Proving the ground-state spin of a seven-site cluster with 12 bonds as the repulsion varies

The seven sites have one orbital each, and the 12 bonds are 1–2–…–7, 1–4, 1–5, 2–4, 2–5, 2–7 and 3–5. The Hamiltonian is H = −t Σ hᵢⱼ + U Σ nᵢ↑nᵢ↓, where hᵢⱼ = Σσ (c†ᵢσ cⱼσ + h.c.) hops along a bond. Here t = 1, so energies are in units of t.

E(S) is the finite model's lowest energy with six electrons and total spin S. Which spin is lowest at each point of 12 ≤ U ≤ 24?

Lower bounds are rounded down, intervals where the spin is proved are rounded inwards, and those that contain a crossing outwards. Percentages come from the printed intervals.

The one-electron levels are −3.815, −1.061, 0 (twice), 1.136, 1.740 and 2, so six free electrons leave an open shell, with two in the two orbitals at 0. Values on a grid prove nothing in between, but each E is a minimum of functions linear in U, and so is concave. It therefore lies above the chord through any two lower bounds, between their points, and below the straight line ⟨H(U)⟩ of any one trial state, whose slope is that state's number of doubly occupied sites. The lower bounds below come from verified Cholesky factorizations (the numbers of multiplets are 490 for S = 0 and 588 for S = 1; 1.2 s in all), and the lines from the lowest state at each point, rounded upwards.

U | E(0) ≥ | line above E(0) | E(1) ≥ | line above E(1) | other spins ≥
12 | −4.2633 | −5.7733 + 0.1259U | −4.2076 | −5.6187 + 0.1176U | −3.8516
14 | −4.0423 | −5.4009 + 0.0971U | −4.0028 | −5.2506 + 0.0892U | −3.6954
16 | −3.8694 | −5.0995 + 0.0769U | −3.8451 | −4.9604 + 0.0698U | −3.5746
18 | −3.7310 | −4.8514 + 0.0623U | −3.7202 | −4.7268 + 0.056U | −3.4787
20 | −3.6180 | −4.6436 + 0.0513U | −3.6190 | −4.5352 + 0.0459U | −3.4007
21 | −3.5690 | −4.5518 + 0.0469U | −3.5752 | −4.4518 + 0.0418U | −3.3670
24 | −3.4454 | −4.3148 + 0.0363U | −3.4650 | −4.2402 + 0.0324U | −3.2820

The lines above E(1) from U = 21 and 24 meet at U ≈ 22.5106, at a height of −3.5109. The nearest rival chord, under E(0), is at −3.5068 there and clears both ends too, so S = 1 on that whole interval. Between U = 18 and 20, the chord under E(1) minus the line −4.8514 + 0.0623U above E(0) goes from 0.0098 to −0.0136, which gives S = 0 from 18 up to 18.83. Between U = 21 and 20, the chord under E(0) minus the line −4.4518 + 0.0418U above E(1) goes from 0.0050 to −0.0022, which gives S = 1 from 21 down to 20.306. The points were chosen one at a time, each near the middle of a stretch that was still open, skipping any where the two lowest E(S) nearly tie numerically at both ends. Using every interval's chords and the lines from its two ends, they decide this much:

point added | proved | share of the range left open
12 and 24 | S = 0 on (12, 12.85); S = 1 on (23.52, 24) | 89%
20 | S = 0 on (12, 13.04); S = 1 on (22.4, 24) | 78%
16 | S = 0 on (12, 13.55) and (14.26, 17.17); S = 1 on (22.4, 24) | 50%
18 | S = 0 on (12, 13.55) and (14.26, 18.83); S = 1 on (22.4, 24) | 36%
21 | S = 0 on (12, 13.55) and (14.26, 18.83); S = 1 on (20.26, 24) | 18%
14 | S = 0 on (12, 18.83); S = 1 on (20.26, 24) | 12%

The singlet and the triplet cross somewhere in 18.83 ≤ U ≤ 20.26. At U = 20 their lines' slopes are 0.0513 and 0.0459, so raising U favours the triplet.